Pairing of 9 active protons in the orbits above ²⁰⁸Pb: quasi-spin bounds

Above a frozen core, the model keeps six levels (h9/2, f7/2, i13/2, f5/2, p3/2, p1/2) at ε = 0, 0.9, 1.6, 2.8, 3.1, 3.6 MeV, with room for 5, 4, 7, 3, 2, 1 time-reversed pairs. Of the 9 protons, one in f5/2 stays unpaired (seniority 1), and its fixed energy 2.8 is left out. With p_j pairs in level j, and S₊ = Σ S_j₊ creating a pair in any state,
H = 1.8 p₂ + 3.2 p₃ + 5.6 p₄ + 6.2 p₅ + 7.2 p₆ − G S₊S₋, G = 0.8 MeV.
Bound the lowest energy E in this sector.

Bounds are rounded outwards (lower ones down, upper ones up), and the terms that go into them to the safe side. Gaps come from the printed numbers, unless stated otherwise.

Blocking leaves Ω = 5, 4, 7, 2, 2, 1 places for 4 pairs. The levels are quasi-spins 5/2, 2, 7/2, 1, 1, 1/2, with S_j₊S_j₋ = p_j(Ω_j − p_j + 1). The Fermi sea p = (4, 0, 0, 0, 0, 0) gives E ≤ 0 − 0.8·(4·2) = −6.4. The total quasi-spin is ≤ 21/2, so its Casimir gives S₊S₋ ≤ 4·18 = 72 and E ≥ 0 − 0.8·72 = −57.6. The state φ that attains 72 fills each level to 4/21, and has energy (4/21)·60.4 − 57.6 ≤ −46.0.

Cauchy–Schwarz. With weights w = 0.245, 0.22, 0.294, 0.1, 0.096, 0.045 of sum 1, S₊S₋ ≤ Σ S_j₊S_j₋/w_j, so H ≥ Σ f_j(p_j) with convex f_j:
f₁ = −(0.8/0.245) p(6 − p), increments −16.3, −9.8, −3.3, 3.3, 9.8
f₂ = 1.8 p − (0.8/0.22) p(5 − p), increments −12.7, −5.5, 1.8, 9.1
f₃ = 3.2 p − (0.8/0.294) p(8 − p), increments −15.8, −10.4, −5.0, 0.5, 5.9, 11.4, 16.8
f₄ = 5.6 p − (0.8/0.1) p(3 − p), increments −10.4, 5.6
f₅ = 6.2 p − (0.8/0.096) p(3 − p), increments −10.5, 6.2
f₆ = 7.2 p − (0.8/0.045) p(2 − p), increments −10.6
The 4 smallest increments end at −10.6 (next: −10.5) and give p = (1, 1, 1, 0, 0, 1), so E ≥ −16.33 − 12.75 − 15.85 + 0 + 0 − 10.58 ≥ −55.6.

Pair vibrations (RPA). Close the lowest level, with five pairs and energy 0. Let b = S_j₋/√Ω_j above and S_j₊/√Ω_j below. Then b†b is at most the number of excitations and [b, b†] ≤ 1, so Bogoliubov's sum of squares for true bosons, if stable, still bounds H from below. Give the bosons the coupling 0.069, and bound the other 0.731 of G by the Casimir. The modes solve
5/z + 4/(1.8 − z) + 7/(3.2 − z) + 2/(5.6 − z) + 2/(6.2 − z) + 1/(7.2 − z) = 1/0.069.
At z = 0.71 the left side is at most 7.05 + 3.67 + 2.82 + 0.41 + 0.37 + 0.16 < 1/0.069, so this chemical potential is stable, and the root below that is ≤ 0.71. Its shift from the closed level gives the zero-point energy, and the missing pair counts at the chemical potential, so E ≥ 0 − 0.71 − (0.71 − 0) − 0.731·72 ≥ −54.1.

Two-level pieces. Write H as a sum of five pieces, each with one step of the spectrum and a share of G, so that E is at least the sum of their minima. With q pairs above level k, a piece is tridiagonal in q, for two quasi-spins that Perron–Frobenius makes maximal.
k | piece | quasi-spins | q | lowest ≥
1 | 1.8 q − 0.256 S₊S₋ | 5/2, 8 | 0 to 4 | −13.362
2 | 1.4 q − 0.216 S₊S₋ | 9/2, 6 | 0 to 4 | −12.719
3 | 2.4 q − 0.256 S₊S₋ | 8, 5/2 | 0 to 4 | −16.705
4 | 0.6 q − 0.048 S₊S₋ | 9, 3/2 | 0 to 3 | −3.225
5 | 1 q − 0.024 S₊S₋ | 10, 1/2 | 0 to 1 | −1.662
Piece 1 has diagonal (−2.048, −4.6, −6.128, −6.632, −6.112) and off-diagonal −0.256·(√128, √270, √336, √260). Shifted by 13.362, its pivots are 11.3, 8.02, 5.03, 2.35, 0.00032 > 0.
Piece 4 has diagonal (−2.88, −1.848, −0.624, 0.792) and off-diagonal −0.048·(√180, √192, √102). Shifted by 3.225, its pivots are 0.345, 0.175, 0.0719, 0.75 > 0.
Piece 5 has diagonal (−1.632, −0.32) and off-diagonal −0.024·(√68). Shifted by 1.662, its pivots are 0.0300, 0.036 > 0.
Summing all five, E ≥ −47.68.

Barta. No off-diagonal element of H is positive, so E is at least the least local energy Hψ/ψ of any ψ > 0. With the amplitude Π x_j^p_j on each placement of the 4 pairs, Hψ/ψ = Σ 2ε_j p_j − G[4 + (Σ p_j/x_j)(Σ (Ω_j − p_j) x_j)]. For x = 1, 0.8875, 0.8161, 0.7171, 0.6961, 0.6633, the five lowest of the 93 fillings p and the highest are
(0, 0, 0, 2, 2, 0): 23.6 − 0.8·(4 + 5.66217·14.926) ≥ −47.211
(0, 0, 0, 1, 2, 1): 25.2 − 0.8·(4 + 5.77527·14.9798) ≥ −47.210
(0, 0, 0, 2, 1, 1): 24.6 − 0.8·(4 + 5.7332·14.9588) ≥ −47.210
(0, 0, 4, 0, 0, 0): 12.8 − 0.8·(4 + 4.90137·14.488) ≥ −47.209
(0, 4, 0, 0, 0, 0): 7.2 − 0.8·(4 + 4.50705·14.2024) ≥ −47.209
(2, 0, 0, 0, 1, 1): 13.4 − 0.8·(4 + 4.94419·14.393) ≥ −46.730
So E ≥ −47.211.

The projected BCS state (S₁₊ + 0.89 S₂₊ + 0.82 S₃₊ + 0.72 S₄₊ + 0.69 S₅₊ + 0.66 S₆₊)⁴|blocked⟩/4! has a squared norm of about 1654, the t⁴ coefficient of (1 + t)⁵ (1 + 0.7921 t)⁴ (1 + 0.6724 t)⁷ (1 + 0.5184 t)² (1 + 0.4761 t)² (1 + 0.4356 t). It has ⟨p⟩ ≈ 1.25, 0.825, 1.26, 0.286, 0.265, 0.122 and, from unrounded values, Σ 2ε_j⟨p_j⟩ ≤ 9.6231 and ⟨S₊S₋⟩ ≥ 70.8434, so E ≤ 9.6231 − 0.8·70.8434 ≤ −47.051. Barta's least and greatest local energies Hψ/ψ for a converged ψ > 0 (93 components, 20 ms) give −47.053 ≤ E ≤ −47.052, with ⟨p⟩ ≈ 1.25, 0.826, 1.25, 0.283, 0.268, 0.122. That upper bound is a gain of 40.652 MeV on the sea, of which this projected state misses 0.0025%.

The column G = 0.8 gives the gap from each lower bound above to −47.052, as a share of that gain. The other two use their own gains, and retuned, unrounded bounds.
method | G = 0.2 | G = 0.8 | G = 3.2 | time
Casimir | 170% | 26% | 5.8% | <1 ms
Cauchy–Schwarz | 32% | 21% | 18% | 80 ms
bosons | 61% | 17% | 4.0% | 0.1 s
two-level pieces | 25% | 1.5% | 0.090% | 0.1 s
Barta | 10% | 0.39% | 0.022% | 40 ms